Where Temple's bound loses for ¹Σ⁺, ³Σ⁺ and ³Π in HeH₃³⁺ (line, R = 1.5 bohr)

Two electrons move in the continuum around fixed nuclei: H(1), He, H(2) and H(3) lie on a line in that order, with spacing R, where R = 1.5. In atomic units Ĥ = h₁ + h₂ + 1/r₁₂, with h = −∇²/2 − 1/r_H(1) − 2/r_He − 1/r_H(2) − 1/r_H(3). Energies omit the nuclear repulsion, 1/1.5 + 2·2/1.5 + 1/3 + 2/3 + 1/4.5 ≈ 4.556. The point group is C∞v, of whose rotations about the z axis only multiples of 45° are used to sort the states. In each of the sectors ¹Σ⁺ (totally symmetric), ³Σ⁺ and ³Π (transforming like x), the levels are E₀ ≤ E₁ ≤ …, with each multiplet counted once. How is a trial function's residual spread over kinetic energy, and what does weighting it gain?

Bounds are rounded outwards (lower ones and ρ down, upper ones up), and gaps and percentages come from the printed numbers. Gaps, w and w·m are rounded up, and shares of ‖r‖² down.

Certified lower bounds on the levels of h include −3.685 (1σ), −2.469 (2σ), −1.961 (3σ), −1.743 (1π), −1.531 (4σ), −1.249 (2π) and −0.964 (3π). Their sums bound the levels of Ĥ, as the repulsion is positive. Bazley's projection, 1/r₁₂ ≥ (Q r₁₂ Q)⁻¹ with Q spanned by the pairs of 35 orbitals, restores part of it:

sector | some low configurations without repulsion | Bazley's E₀ ≥ | Bazley's E₁ ≥
¹Σ⁺ | (1σ)² −7.370, 1σ 2σ −6.154, 1σ 3σ −5.646 | −6.346 | −5.542
³Σ⁺ | 1σ 2σ −6.154, 1σ 3σ −5.646, 1σ 4σ −5.216 | −5.647 | −5.147
³Π | 1σ 1π −5.428, 1σ 2π −4.934, 1σ 3π −4.649 | −4.902 | −4.548

For a normalized ψ of K symmetrized correlated Gaussians, λ = ⟨Ĥ⟩ is an upper bound and r = (Ĥ − λ)ψ is the residual. If λ < ρ ≤ E₁, then (Ĥ − E₀)(Ĥ − ρ) ≥ 0, which gives Temple's E₀ ≥ λ − ‖r‖²/(ρ − λ). Even with half its kinetic energy, h is certified to stay above −6.3. So with T the electrons' kinetic energy and any s > 0, Ĥ + c ≥ (T + s)/2 for c = 12.6 + s/2. Dividing the product by Ĥ + c discounts the residual's short wavelengths, and gives the weighted bound E₀ ≥ λ − μ(ρ + c)/(ρ − λ) for a certified μ ≥ 2⟨r|(T + s)⁻¹|r⟩. Both norms are rounded up far enough to cover the rounding of λ.

Both norms come from m(t) = ⟨r|exp(−tT)|r⟩, in which kinetic energies above about 1/t are damped: ‖r‖² = m(0), and μ must be at least 2∫exp(−st)m(t)dt over t > 0. That integrand is convex, so trapezoids overestimate it, and any μ ≥ Σ w·m will do. The weight w is exp(−st) times the lengths of the intervals beside t, with 2/s for the unbounded one. Each sector's first table has m for several bases, and that sum for the largest, all rounded up. Its second compares some smaller bases' gaps with their error, estimated by the height δ of their λ above the best one.

¹Σ⁺ has ρ = −5.542, s = 2 and c = 13.6:

t | m, K = 16 | m, K = 64 | m, K = 256 | w | w·m
0 | 2.36 | 0.498 | 0.0838 | 5.00×10⁻⁶ | 4.19×10⁻⁷
5×10⁻⁶ | not computed | not computed | 0.00721 | 2.00×10⁻⁵ | 1.45×10⁻⁷
2×10⁻⁵ | not computed | not computed | 0.00275 | 9.50×10⁻⁵ | 2.62×10⁻⁷
0.0001 | not computed | 0.0718 | 0.000844 | 0.000480 | 4.06×10⁻⁷
0.0005 | 0.683 | 0.0287 | 0.000269 | 0.00190 | 5.12×10⁻⁷
0.002 | 0.331 | 0.0105 | 9.75×10⁻⁵ | 0.00947 | 9.24×10⁻⁷
0.01 | 0.117 | 0.00285 | 2.67×10⁻⁵ | 0.0471 | 1.26×10⁻⁶
0.05 | 0.0235 | 0.000619 | 5.24×10⁻⁶ | 0.172 | 9.02×10⁻⁷
0.2 | 0.00420 | 9.81×10⁻⁵ | 6.81×10⁻⁷ | 0.637 | 4.34×10⁻⁷
1 | 0.000294 | 5.52×10⁻⁶ | 3.51×10⁻⁸ | 0.244 | 8.57×10⁻⁹

The sum is at most 5.28×10⁻⁶. With μ = 5.28×10⁻⁶ and λ = −6.2798674 the gap is 5.28×10⁻⁶·8.058/0.7378674 ≤ 0.0000577, against Temple's 0.0838/0.7378674 ≤ 0.114. So E₀ ∈ [−6.2799251, −6.2798674].

K | λ | δ | ‖r‖² | μ | Temple gap/δ | weighted gap/δ
2 | −6.108 | 0.172 | 6.94 | 0.259 | 71 | 21
4 | −6.203 | 0.0769 | 4.78 | 0.132 | 94 | 21
8 | −6.247 | 0.0329 | 4.38 | 0.0671 | 189 | 23
32 | −6.2783 | 0.00157 | 1.41 | 0.00377 | 1220 | 26
64 | −6.27966 | 0.000207 | 0.498 | 0.000543 | 3261 | 29

³Σ⁺ has ρ = −5.147, s = 2 and c = 13.6:

t | m, K = 16 | m, K = 64 | m, K = 256 | w | w·m
0 | 2.28 | 0.541 | 0.0925 | 2.00×10⁻⁵ | 1.85×10⁻⁶
2×10⁻⁵ | not computed | not computed | 0.00507 | 0.000100 | 5.07×10⁻⁷
0.0001 | not computed | 0.110 | 0.00159 | 0.000480 | 7.64×10⁻⁷
0.0005 | 0.893 | 0.0430 | 0.000544 | 0.00190 | 1.04×10⁻⁶
0.002 | 0.432 | 0.0160 | 0.000206 | 0.00947 | 1.96×10⁻⁶
0.01 | 0.157 | 0.00486 | 6.19×10⁻⁵ | 0.0471 | 2.92×10⁻⁶
0.05 | 0.0370 | 0.00114 | 1.34×10⁻⁵ | 0.172 | 2.31×10⁻⁶
0.2 | 0.00749 | 0.000178 | 1.92×10⁻⁶ | 0.637 | 1.23×10⁻⁶
1 | 0.000612 | 6.64×10⁻⁶ | 7.72×10⁻⁸ | 0.244 | 1.89×10⁻⁸

The sum is at most 1.26×10⁻⁵. With μ = 1.26×10⁻⁵ and λ = −5.636296 the gap is 1.26×10⁻⁵·8.453/0.489296 ≤ 0.000218, against Temple's 0.0925/0.489296 ≤ 0.190. So E₀ ∈ [−5.636514, −5.636296].

K | λ | δ | ‖r‖² | μ | Temple gap/δ | weighted gap/δ
1 | −5.189 | 0.447 | 5.62 | 0.632 | 299 | 285
2 | −5.432 | 0.204 | 5.47 | 0.277 | 94 | 40
4 | −5.522 | 0.114 | 3.99 | 0.138 | 93 | 27
8 | −5.592 | 0.0443 | 3.64 | 0.0824 | 185 | 35
16 | −5.624 | 0.0123 | 2.28 | 0.0257 | 389 | 37

³Π has ρ = −4.548, s = 5 and c = 15.1 (its Gaussians also reach ³Φ, which Bazley's bound puts above −4.306):

t | m, K = 16 | m, K = 64 | m, K = 256 | w | w·m
0 | 1.16 | 0.390 | 0.0715 | 2.00×10⁻⁵ | 1.43×10⁻⁶
2×10⁻⁵ | not computed | not computed | 0.00411 | 0.000100 | 4.11×10⁻⁷
0.0001 | not computed | 0.0549 | 0.00163 | 0.000480 | 7.83×10⁻⁷
0.0005 | 0.234 | 0.0242 | 0.000745 | 0.00190 | 1.42×10⁻⁶
0.002 | 0.133 | 0.00860 | 0.000359 | 0.00941 | 3.38×10⁻⁶
0.01 | 0.0625 | 0.00273 | 0.000128 | 0.0457 | 5.85×10⁻⁶
0.05 | 0.0189 | 0.000665 | 3.37×10⁻⁵ | 0.148 | 4.99×10⁻⁶
0.2 | 0.00415 | 0.000112 | 6.60×10⁻⁶ | 0.203 | 1.34×10⁻⁶

The sum is at most 1.97×10⁻⁵. With μ = 1.97×10⁻⁵ and λ = −4.890370 the gap is 1.97×10⁻⁵·10.552/0.342370 ≤ 0.000608, against Temple's 0.0715/0.342370 ≤ 0.209. So E₀ ∈ [−4.890978, −4.890370].

K | λ | δ | ‖r‖² | μ | Temple gap/δ | weighted gap/δ
2 | −4.770 | 0.120 | 4.46 | 0.133 | 167 | 53
4 | −4.832 | 0.0584 | 3.04 | 0.0509 | 183 | 32
8 | −4.871 | 0.0194 | 2.21 | 0.0236 | 353 | 40

At most 2.72 m(t) of ‖r‖² can lie at kinetic energies T < 1/t, so the rest lies higher. That share is shown for the largest basis, using a lower bound on its ‖r‖². The table also gives the factors by which the error and the two norms fall as K grows, and the enclosure's width relative to the ionization energy (the ion's ground energy, from a separate trial function, less this level's upper bound: −3.683 + 6.279 = 2.596 for ¹Σ⁺, −3.683 + 5.636 = 1.953 for ³Σ⁺, −3.683 + 4.890 = 1.207 for ³Π).

sector | share of ‖r‖² | K | δ falls by | μ by | ‖r‖² by | width | seconds for the largest basis
¹Σ⁺ | 1 − 2.72·0.00721/0.0836 ≥ 76% at T > 200000 | 8 → 64 | 159 | 124 | 8.8 | 0.0022% | 47
³Σ⁺ | 1 − 2.72·0.00507/0.0923 ≥ 85% at T > 50000 | 4 → 16 | 9.3 | 5.4 | 1.8 | 0.011% | 44
³Π | 1 − 2.72·0.00411/0.0714 ≥ 84% at T > 50000 | 2 → 8 | 6.2 | 5.6 | 2.0 | 0.050% | 75